Handy–Bessis bounds for the potential 0.4x⁴ − 6x² on 0 < x < 3

A particle is held in 0 < x < 3 by hard walls, where ψ = 0. It has H = p² + V, with V = 0.4x⁴ − 6x² and ħ = 2m = 1. Bound the lowest level, E₀.

Bounds, including derived ones, are rounded outwards (lower ones down, upper ones up). Widths come from the printed numbers.

The lowest state has no node, so μₜ = ∫xᵗψ dx are the moments of a positive measure. For a test function h, (H − E)h = R with
  R = −h″ + (0.4x⁴ − 6x² − E)h.
At E = E₀, ∫Rψ dx = −σ₋h(0) − σ₊h(3), where σ₋ = |ψ′| at x = 0 and σ₊ = |ψ′| at x = 3. Taking h = xᵗ gives
  0.4μₜ₊₄ − 6μₜ₊₂ − Eμₜ − t(t − 1)μₜ₋₂ + σ₋δₜ₀ + σ₊·3ᵗ = 0
With μ₀ = 1, in terms of E, μ₁, μ₂, μ₃, μ₄ and μ₅,
  σ₊ = (5Eμ₁ + 30μ₃ − 2μ₅)/15
  σ₋ = (15E − 5Eμ₁ + 90μ₂ − 30μ₃ − 6μ₄ + 2μ₅)/15
  μ₆ = 5 − 7.5Eμ₁ + 2.5Eμ₂ − 45μ₃ + 15μ₄ + 3μ₅
  μ₇ = 15μ₁ − 22.5Eμ₁ − 135μ₃ + 2.5Eμ₃ + 24μ₅

Their Hankel matrix must be positive, also when weighted by 3x − x². For instance,
  μ₄μ₆ − μ₅² = 5μ₄ − 7.5Eμ₁μ₄ + 2.5Eμ₂μ₄ − 45μ₃μ₄ + 15μ₄² + 3μ₄μ₅ − μ₅² ≥ 0
Where that fails, some h has R > 0 and is not negative at a wall, which the integral above forbids at E₀. At E = −18,
  h = −x⁴ + 2x³ + 7x² − 15x + 9.1
  h″ = −12x² + 12x + 14
  R = −0.4x⁸ + 0.8x⁷ + 8.8x⁶ − 18x⁵ − 56.36x⁴ + 126x³ + 83.4x² − 282x + 149.8
R is positive for 0 < x < 3, with minimum 0.37 at x ≈ 2.40. As h > 0 too, the local energy E + R/h exceeds E, and E₀ > −18 (Barta).
At E = −16.34,
  h = −x⁸ + 14.4x⁷ − 85x⁶ + 266.5x⁵ − 482x⁴ + 506.3x³ − 280.3x² + 52.47x + 10.9
  h″ = −56x⁶ + 604.8x⁵ − 2550x⁴ + 5330x³ − 5784x² + 3037.8x − 560.6
  R = −0.4x¹² + 5.76x¹¹ − 28x¹⁰ + 20.2x⁹ + 300.86x⁸ − 1161.184x⁷ + 1446.98x⁶ + 732.998x⁵ − 3639.72x⁴ + 2628.122x³ + 1138.498x² − 2180.4402x + 738.706
R is positive for 0 < x < 3, with minimum 0.048 at x ≈ 2.40. Also h > 0, so E₀ > −16.34.
At E = −15.6,
  h = −x⁶ + 9x⁵ − 28.5x⁴ + 36x³ − 8.5x² − 19.4x + 13.22
  h″ = −30x⁴ + 180x³ − 342x² + 216x − 17
  R = −0.4x¹⁰ + 3.6x⁹ − 5.4x⁸ − 39.6x⁷ + 152x⁶ − 83.36x⁵ − 358.312x⁴ + 498x³ + 130.08x² − 518.64x + 223.232
R is positive for 0 < x < 3, with minimum 0.072 at x ≈ 1.94. Here h(0) = 13.22 and h(3) = 0.02, and h changes sign at x ≈ 1.27 and just inside the wall. Kept only where h < 0, so that hR < 0, the test function is a trial state of energy below E, so E₀ < −15.6.
The table has the best bounds found as more moments are used, each with an exactly checked h. Diagonalization guides the search for E. The interval's width is relative to the first excitation energy, E₁ − E₀ ≈ 8.73.

moments up to | matrix size | E₀ | width | seconds
x⁴ | 3 | ≥ −22.6 | — | 0.05
x⁶ | 4 | ≥ −20.4 | — | 0.04
x⁸ | 5 | [−17.6, −6.0] | 1.3 | 0.05
x¹⁰ | 6 | [−16.66, −15.78] | 0.10 | 0.05
x¹² | 7 | [−16.29, −15.92] | 0.042 | 0.05
x¹⁴ | 8 | [−16.193, −16.116] | 0.0088 | 0.06
x¹⁶ | 9 | [−16.1609, −16.1554] | 6.3×10⁻⁴ | 0.09
x²⁰ | 11 | [−16.15779, −16.15756] | 2.6×10⁻⁵ | 0.1
x²⁴ | 13 | [−16.15767582, −16.15767501] | 9.3×10⁻⁸ | 0.2

With moments up to x¹²: without the matrix weighted by 3x − x², only E₀ ≥ −20.6 is found.

Let E* be the lowest level for V = 0.4x⁴ − 3x². With test functions h,
  R = −h″ + (0.4x⁴ − 3x² − E)h
  0.4μₜ₊₄ − 3μₜ₊₂ − Eμₜ − t(t − 1)μₜ₋₂ + σ₋δₜ₀ + σ₊·3ᵗ = 0
  σ₊ = (5Eμ₁ + 15μ₃ − 2μ₅)/15
  σ₋ = (15E − 5Eμ₁ + 45μ₂ − 15μ₃ − 6μ₄ + 2μ₅)/15
  μ₆ = 5 − 7.5Eμ₁ + 2.5Eμ₂ − 22.5μ₃ + 7.5μ₄ + 3μ₅
At E = −4.8,
  h = −x² + 3x + 0.2
  h″ = −2
  R = −0.4x⁶ + 1.2x⁵ + 3.08x⁴ − 9x³ − 5.4x² + 14.4x + 2.96
R is positive for 0 < x < 3, with minimum 0.13 at x ≈ 1.91. Also h > 0, so E* > −4.8.
At E = −1,
  h = −x⁴ + 7x³ − 14x² + 6x + 0.3
  h″ = −12x² + 42x − 28
  R = −0.4x⁸ + 2.8x⁷ − 2.6x⁶ − 18.6x⁵ + 41.12x⁴ − 11x³ − 2.9x² − 36x + 28.3
R is positive for 0 < x < 3, with minimum 0.67 at x ≈ 1.04. Here h(0) = 0.3 and h(3) = 0.3, and h changes sign at x ≈ 0.656 and 2.91, so E* < −1.
Moments up to x²⁴ put E* in [−3.19310313, −3.19310258], and E* − E₀ in [12.96457188, 12.96457324].